The best order of 5 unequal ions on a ring

5 classical particles move on a circle of radius 1: 1 of kind A (charge q = 1), 1 of kind B (charge q = 2), 1 of kind C (charge q = 3), 1 of kind D (charge q = 6) and 1 of kind E (charge q = 9). A pair at chord distance r adds qq′/r. Find the order in the ground state, and enclose its energy E₀.

Bounds, including the cost of other orders, are rounded outwards (lower ones down, upper ones up), and the closest rival's energy down and its slack up. Percentages come from the printed bounds.

Clusters first. Each pair is best off diametrically opposite, which gives AB 1 × 1, AC 1 × 1.5, AD 1 × 3, AE 1 × 4.5, BC 1 × 3, BD 1 × 6, BE 1 × 9, CD 1 × 9, CE 1 × 13.5, DE 1 × 27. So E₀ ≥ 77.5. The sum of a triple's three such pair energies has the minimum (certified as below) ABC 6.228 (×1), ABD 11.073 (×1), ABE 15.824 (×1), ACD 14.895 (×1), ACE 21.231 (×1), ADE 37.140 (×1), BCD 20.409 (×1), BCE 28.524 (×1), BDE 46.755 (×1), CDE 56.052 (×1). Each pair lies in 3 triples, and dividing the total by 3 gives E₀ ≥ 86.04. The 5 clusters of 4, divided by 3, give 92.91.

In a fixed cyclic order a pair's angle θ stays between 0 and 2π, and with r = 2 sin(θ/2) its energy has a second derivative of at least (1/8)qq′. Under shifts δ with Σqδ = 0, the pairs' Taylor terms ½ × (1/8)qq′(δ − δ′)² add up to (21/16)Σqδ², as Σq = 21. So trial angles with net torques G (per radian) bound their whole order by E ≥ E_trial − Σ (4/21)G²/q. Take ACDBE at 0, 47, 127, 200, 287 degrees. For each later particle, a row gives the distance, the pair energy and the torque on that particle, each calculated from the angles.
A₁ | 0.797, 3.7618, 4.326 | 1.79, 3.3522, 0.836 | 1.97, 1.0154, −0.09 | 1.19, 7.5653, −5.112
C₂ | 1.286, 14.0015, 8.343 | 1.945, 3.0852, 0.37 | 1.732, 15.5885, −4.5
D₃ | 1.19, 10.087, 6.816 | 1.97, 27.4165, 2.417
B₄ | 1.377, 13.0747, 6.889
particle | G | slack
A₁ | 0.04 | 0.000305
C₂ | 0.113 | 0.000811
D₃ | −0.054 | 9.26×10⁻⁵
B₄ | 0.207 | 0.00408
E₅ | −0.306 | 0.00198
The rows' pair energies sum to 15.6947 + 32.6752 + 37.5035 + 13.0747. The minimum for ACDBE is therefore in [98.9408, 98.9482].

trial for ACDBE | lower | upper | gap/E₀
equal spacing | 93.7 | 101.0 | 7.4%
equilibrium rounded to 5° | 98.81 | 98.97 | 0.16%
equilibrium rounded to 1° | 98.9408 | 98.9482 | 0.0075%
equilibrium rounded to 0.1° | 98.946271 | 98.946317 | 4.6×10⁻⁵%
Measured from the final upper bound, the cluster bounds leave 22%, 13% and 6.1%.

The closest rival, ADCBE, taken at 0, 64.1, 143.8, 199.4, 284.1, has the torques 0.005, −0.004, −0.019, 0.019, −0.001, so it can't go below its energy less its slack, 98.9739 − 0.0001 = 98.9738. Certifying all 12 orders (up to rotation and reflection) at their equilibria, in interval arithmetic, took 0.01 s.
rank | order | spacings, each to the nearest degree | E, at least
1 | ACDBE | 47, 80, 73, 86, 73 | 98.946307
2 | ADCBE | 64, 80, 56, 85, 76 | 98.9739
3 | ADBCE | 64, 71, 55, 94, 76 | 99.0198
4 | ACEBD | 46, 94, 86, 73, 60 | 99.0222
5 | ABDCE | 40, 71, 81, 95, 73 | 99.0388
6 | ABECD | 40, 84, 95, 81, 60 | 99.078
7 | ACBDE | 46, 54, 71, 116, 73 | 99.328
8 | ACBED | 45, 55, 84, 116, 60 | 99.361
9 | ABCDE | 39, 54, 79, 116, 72 | 99.400
10 | ABEDC | 38, 83, 116, 79, 44 | 99.501
11 | ABCED | 38, 54, 93, 116, 59 | 99.503
12 | ABDEC | 38, 70, 116, 93, 44 | 99.560
The first equilibrium's energy is at most 98.946308. So 98.946307 ≤ E₀ ≤ 98.946308, and the ground state is ACDBE. Any inequivalent order costs at least 0.027 more, about 0.027% of E₀.